Grand potential of free fermions on the square–octagon lattice with two types of bond at T = 1

The infinite square–octagon lattice has sites A, B, C and D in each cell (r₁,r₂). With a bare letter meaning cell 0, the bonds of type 1 are the translates of A–B, A–C, A–D(0,−1), B–D and C–D; those of type 2 are the translates of B–C(−1,0). Spinless fermions hop with the one-particle matrix h, whose elements are −2 on type 1 and −1 on type 2, with site energies −1 on A, D and 1 on B, C measured from the chemical potential. With Boltzmann's constant 1, bound W = −T ln 2 − Ω, where Ω is the grand potential per site.

Bounds are rounded outwards (lower ones down, upper ones up), and the gaps between them come from the printed numbers.

Over h's eigenvalues ε, Ω = ⟨ε⟩/2 − T⟨ln 2cosh(ε/2T)⟩. So W is the mean of g(x) = ln cosh((1/2)√x) over the spectrum of x = h². As a sum of T ln(1 + x/ν²) over Matsubara frequencies ν, g has derivatives of alternating sign. The largest absolute row sum of h is 7, so x ≤ 49.

Summing the squares in a row of hᵏ gives the diagonal of h²ᵏ.
At A and D, h²: 3×2² + 1² = 13; h⁴: 13² + 8² + 3×4² + 2×2² = 289; h⁶: 46² + 2×44² + 21² + 2×16² + 8² + 8×4² + 2×2² = 7141; h⁸: 289² + 216² + 2×124² + 104² + 2×62² + 5×32² + 4×16² + 2×12² + 4×8² = 186121.
At B and C, h²: 2×2² + 2×1² = 10; h⁴: 10² + 8² + 2×4² + 3×2² = 208; h⁶: 2×44² + 20² + 12² + 7×8² + 4×4² + 2×2² = 4936; h⁸: 208² + 192² + 2×124² + 2×62² + 40² + 2×32² + 6×16² + 2×12² + 5×8² = 124360.

For k = 0, 1, …, the moments mₖ = ⟨xᵏ⟩ begin 1, 23/2, 497/2, 12077/2, 310481/2, 8287413/2, 227458361/2, 6379727069/2. The means of (49 − x)xᵏ begin 75/2, 315, 6138, 140646, 3463078, 89312438.

A Gauss, Radau or Lobatto rule replaces the spectrum by a few weighted nodes with the same moments up to order K, fixing none, one or both ends of x's range as nodes. The others are the roots of a polynomial that is orthogonal under the weight which vanishes at those ends. The rule integrates a Hermite interpolant of g, whose remainder has one sign, so rules with a node at 0 give lower bounds and the others upper bounds.
K = 1: Lobatto gives (75/98) g(0) + (23/98) g(49), so W ≥ 0.658.
   Gauss gives g(23/2), so W ≤ 1.036.
K = 2: Radau gives (465/994) g(0) + (529/994) g(497/23), so W ≥ 0.873.
   Radau gives (375/406) g(42/5) + (31/406) g(49) ≈ 0.7478 + 0.2144, so W ≤ 0.963.
K = 3: Lobatto gives 0.4354 g(0) + 0.5477 g(682/35) + 0.01688 g(49) ≈ 0 + 0.836 + 0.047, so W ≥ 0.883.
   Gauss, from the roots of 155x² − 4241x + 10254, gives 0.5991 g(2.680) + 0.4009 g(24.68) ≈ 0.182 + 0.721, so W ≤ 0.903.
K = 4: Radau, from the roots of 5127x² − 189799x + 1409188, gives 0.3552 g(0) + 0.3488 g(10.28) + 0.2960 g(26.74) ≈ 0 + 0.3312 + 0.5618, so W ≥ 0.8930.
   Radau, from the roots of 14550x² − 371195x + 736494, gives 0.565090 g(2.16843) + 0.43014 g(23.343) + 0.004772 g(49) ≈ 0.1411 + 0.7444 + 0.0134, so W ≤ 0.8989.
K = 5: Lobatto, from the roots of 368247x² − 12643579x + 81948636, gives 0.3364 g(0) + 0.32747 g(8.6715) + 0.33475 g(25.663) + 0.001421 g(49) ≈ 0 + 0.27196 + 0.61797 + 0.00399, so W ≥ 0.8939.
   Gauss, from the roots of 500559x³ − 22909163x² + 257389112x − 289673304, gives 0.48268 g(1.2636) + 0.30961 g(16.155) + 0.20771 g(28.349) ≈ 0.07253 + 0.41312 + 0.41000, so W ≤ 0.8957.

Gaps are relative to the last row's midpoint, W ≈ 0.895, and some odd K are skipped.
K | W ≥ | W ≤ | gap/W
6 | 0.89493 | 0.89543 | 0.056%
7 | 0.89500 | 0.89517 | 0.019%
8 | 0.895090 | 0.895142 | 0.0058%
10 | 0.8951051 | 0.8951104 | 0.00059%
12 | 0.89510676 | 0.89510730 | 6.0×10⁻⁵%
These rules and 20 exact moments took 0.1 s. The high-temperature series begins with about 1.4375 − 1.2943 + 2.0967 − 4.0908 ≈ −1.851, with growing terms from the second on. Over a range of T, K = 8 gives:
T | W ≥ | W ≤
4 | 0.340979 | 0.340980
2 | 0.601552 | 0.601553
1 | 0.895090 | 0.895142
1/2 | 1.1161 | 1.1187
1/4 | 1.245 | 1.262

Now reverse the hopping's sign on the C–D and B–C(−1,0) bonds.
At A and D, h²: 3×2² + 1² = 13; h⁴: 13² + 3×4² + 2×2² = 225; h⁶: 46² + 2×28² + 21² + 8×4² + 2×2² = 4261.
At B and C, h²: 2×2² + 2×1² = 10; h⁴: 10² + 2×4² + 3×2² = 144; h⁶: 2×28² + 20² + 12² + 4×8² + 4×4² + 2×2² = 2440.
The moments become 1, 23/2, 369/2, 6701/2, 127185/2, 2463413/2, …, first differing at m₂. With the same K for both models, it takes K = 3 to prove that this lowers Ω, by W ≥ 0.959 against the old bound, W ≤ 0.903.